Proving the ground-state spin of an octahedron as a site energy varies

The six sites have one orbital each, and the 12 bonds are 1–2–3–4–5, 1–4, 1–5, 1–6, 2–5, 2–6, 3–5, 3–6 and 4–6. The Hamiltonian is H = −t Σ hᵢⱼ + U Σ nᵢ↑nᵢ↓, where hᵢⱼ = Σσ (c†ᵢσ cⱼσ + h.c.) hops along a bond. Here t = 1 and U = 4, so energies are in units of t.

Let H(λ) be this Hamiltonian with the energy of sites 1, 2 and 3 raised by λ. E(S) is the finite model's lowest energy with four electrons and total spin S. Which spin is lowest at each point of 1.5 ≤ λ ≤ 5?

Lower bounds are rounded down, intervals where the spin is proved are rounded inwards, and those that contain a crossing outwards. Percentages come from the printed intervals.

Values on a grid prove nothing in between, but each E is a minimum of functions linear in λ, and so is concave. It therefore lies above the chord through any two lower bounds, between their points, and below the straight line ⟨H(λ)⟩ of any one trial state, whose slope is that state's occupation of the shifted sites. The lower bounds below come from verified Cholesky factorizations (the numbers of multiplets are 105 for S = 0 and 105 for S = 1; 0.2 s in all), and the lines from the lowest state at each point, rounded upwards.

λ | E(0) ≥ | line above E(0) | E(1) ≥ | line above E(1) | other spins ≥
1.5 | −4.4903 | −6.4272 + 1.2914λ | −4.3831 | −6.279 + 1.2641λ | −1.2507
2.5 | −3.2754 | −6.1282 + 1.1412λ | −3.2239 | −5.8668 + 1.0573λ | 0.3160
3 | −2.7226 | −5.9333 + 1.0703λ | −2.7196 | −5.6024 + 0.961λ | 1.0338
3.5 | −2.2051 | −5.7054 + 1.0002λ | −2.2620 | −5.3078 + 0.8703λ | 1.7172
5 | −0.8737 | −3.3009 + 0.4855λ | −1.1411 | −4.3063 + 0.6331λ | 3.4043

The lines above E(1) from λ = 3.5 and 5 meet at λ ≈ 4.2222, at a height of −1.6332. The nearest rival chord, under E(0), is at −1.5641 there and clears both ends too, so S = 1 on that whole interval. Between λ = 3 and 3.5, the chord under E(1) minus the line −5.9333 + 1.0703λ above E(0) goes from 0.0028 to −0.07475, which gives S = 0 from 3 up to 3.018. Between λ = 3.5 and 3, the chord under E(0) minus the line −5.3078 + 0.8703λ above E(1) goes from 0.05665 to −0.0257, which gives S = 1 from 3.5 down to 3.157. The points were chosen one at a time, each near the middle of a long stretch that was still open. Using every interval's chords and the lines from its two ends, they decide this much:

point added | proved | share of the range left open
1.5 and 5 | S = 0 on (1.5, 1.79); S = 1 on (4.34, 5) | 73%
3 | S = 0 on (1.5, 2.08) and (2.93, 3); S = 1 on (4.09, 5) | 55%
3.5 | S = 0 on (1.5, 2.08) and (2.93, 3.01); S = 1 on (3.05, 5) | 25%
2.5 | S = 0 on (1.5, 3.018); S = 1 on (3.044, 5) | 0.74%

The singlet and the triplet cross somewhere in 3.018 ≤ λ ≤ 3.044. At λ = 3 their lines' slopes are 1.0703 and 0.961, so raising λ favours the triplet.